Pairing of 5 active spin-½ atoms in shells of a circular trap: quasi-spin bounds

Above one frozen level, the model keeps four levels at ε = 0, 1, 2, 3 (in model units), with room for 2, 3, 4, 5 time-reversed pairs. Of the 5 spin-½ atoms, one in level 1 stays unpaired (seniority 1), and its fixed energy 0 is left out. With p_j pairs in level j, and S₊ = Σ S_j₊ creating a pair in any state,
H = 2 p₂ + 4 p₃ + 6 p₄ − G S₊S₋, G = 0.1.
Bound the lowest energy E in this sector.

Bounds are rounded outwards (lower ones down, upper ones up), and the terms that go into them to the safe side. Gaps come from the printed numbers, unless stated otherwise.

Blocking leaves Ω = 1, 3, 4, 5 places for 2 pairs. The levels are quasi-spins 1/2, 3/2, 2, 5/2, with S_j₊S_j₋ = p_j(Ω_j − p_j + 1). The Fermi sea p = (1, 1, 0, 0) gives E ≤ 2 − 0.1·(1·1 + 1·3) = 1.6. The total quasi-spin is ≤ 13/2, so its Casimir gives S₊S₋ ≤ 2·12 = 24 and E ≥ 2 − 0.1·24 = −0.4. The state φ that attains 24 fills each level to 2/13, and has energy (2/13)·52 − 2.4 ≤ 5.6000.

Cauchy–Schwarz. With weights w = 0.28, 0.46, 0.15, 0.11 of sum 1, S₊S₋ ≤ Σ S_j₊S_j₋/w_j, so H ≥ Σ f_j(p_j) with convex f_j:
f₁ = −(0.1/0.28) p(2 − p), increments −0.3571
f₂ = 2 p − (0.1/0.46) p(4 − p), increments 1.3478, 1.7826, 2.2174
f₃ = 4 p − (0.1/0.15) p(5 − p), increments 1.3333, 2.6667, 4.0000, 5.3333
f₄ = 6 p − (0.1/0.11) p(6 − p), increments 1.4545, 3.2727, 5.0909, 6.9091, 8.7273
The 2 smallest increments end at 1.3333 (next: 1.3478) and give p = (1, 0, 1, 0), so E ≥ −0.35715 + 0 + 1.33333 + 0 ≥ 0.9761.

Two-level pieces. Write H as a sum of three pieces, each with one step of the spectrum and a share of G, so that E is at least the sum of their minima. With q pairs above level k, a piece is tridiagonal in q, for two quasi-spins that Perron–Frobenius makes maximal.
k | piece | quasi-spins | q | lowest ≥
1 | 2 q − 0.009 S₊S₋ | 1/2, 6 | 1 to 2 | 1.88207
2 | 2 q − 0.09 S₊S₋ | 2, 9/2 | 0 to 2 | −0.83020
3 | 2 q − 0.001 S₊S₋ | 4, 5/2 | 0 to 2 | −0.01404
Piece 1 has diagonal (1.883, 3.802) and off-diagonal −0.009·(√22). Shifted by −1.88207, its pivots are 0.000930, 0.0038 > 0.
Piece 2 has diagonal (−0.54, 0.83, 2.56) and off-diagonal −0.09·(√54, 8). Shifted by 0.83020, its pivots are 0.290, 0.153, 0.0012 > 0.
Piece 3 has diagonal (−0.014, 1.987, 3.992) and off-diagonal −0.001·(√70, 8). Shifted by 0.01404, its pivots are 4.00×10⁻⁵, 0.251, 4.0 > 0.
Summing all three, E ≥ 1.0378.

Barta. No off-diagonal element of H is positive, so E is at least the least local energy Hψ/ψ of any ψ > 0. With the amplitude Π x_j^p_j on each placement of the 2 pairs, Hψ/ψ = Σ 2ε_j p_j − G[2 + (Σ p_j/x_j)(Σ (Ω_j − p_j) x_j)]. For x = 1, 0.31, 0.071, 0.045, the five lowest of the 9 fillings p and the highest are
(1, 1, 0, 0): 2 − 0.1·(2 + 4.22581·1.129) ≥ 1.3229
(0, 0, 2, 0): 8 − 0.1·(2 + 28.16902·2.297) ≥ 1.3295
(0, 0, 0, 2): 12 − 0.1·(2 + (400/9)·2.349) ≥ 1.3600
(0, 0, 1, 1): 10 − 0.1·(2 + 36.30673·2.323) ≥ 1.3659
(1, 0, 1, 0): 4 − 0.1·(2 + 15.08451·1.368) ≥ 1.7364
(0, 2, 0, 0): 4 − 0.1·(2 + 6.45162·1.819) ≥ 2.6264
So E ≥ 1.3229.

Pair vibrations (RPA). Close the lowest level, with one pair and energy 0. Let b = S_j₋/√Ω_j above and S_j₊/√Ω_j below. Then b†b is at most the number of excitations and [b, b†] ≤ 1, so Bogoliubov's sum of squares for true bosons, if stable, still bounds H from below. The modes solve
1/z + 3/(2 − z) + 4/(4 − z) + 5/(6 − z) = 1/0.1.
At z = 1.54551 the left side is at most 0.64704 + 6.60081 + 1.62967 + 1.12247 < 1/0.1, so this chemical potential is stable, and the root below that is ≤ 0.15435. Its shift from the closed level gives the zero-point energy, and the extra pair counts at the chemical potential, so E ≥ 0 + 1.54551 − (0.15435 − 0) ≥ 1.3911.

The projected BCS state (S₁₊ + 0.15 S₂₊ + 0.028 S₃₊ + 0.015 S₄₊)²|blocked⟩/2! has a squared norm of about 0.0736, the t² coefficient of (1 + t) (1 + 0.0225 t)³ (1 + 0.000784 t)⁴ (1 + 0.000225 t)⁵. It has ⟨p⟩ ≈ 0.975, 0.963, 0.0456, 0.0164 and, from unrounded values, Σ 2ε_j⟨p_j⟩ ≤ 2.206147 and ⟨S₊S₋⟩ ≥ 7.694199, so E ≤ 2.206147 − 0.1·7.694199 ≤ 1.43673. Barta's least and greatest local energies Hψ/ψ for a converged ψ > 0 (9 components, 10 ms) give 1.42674 ≤ E ≤ 1.42675, with ⟨p⟩ ≈ 0.976, 0.960, 0.0459, 0.0180. That upper bound is a gain of 0.17325 on the sea, of which this projected state misses 5.8%.

The column G = 0.1 gives the gap from each lower bound above to 1.42675, as a share of that gain. The other two use their own gains, and retuned, unrounded bounds.
method | G = 0.025 | G = 0.1 | G = 0.4 | time
Casimir | 5428% | 1054% | 131% | <1 ms
Cauchy–Schwarz | 1030% | 260% | 31% | 40 ms
two-level pieces | 657% | 225% | 23% | 50 ms
Barta | 167% | 60% | 4.3% | 30 ms
bosons | 9.1% | 21% | 31% | 30 ms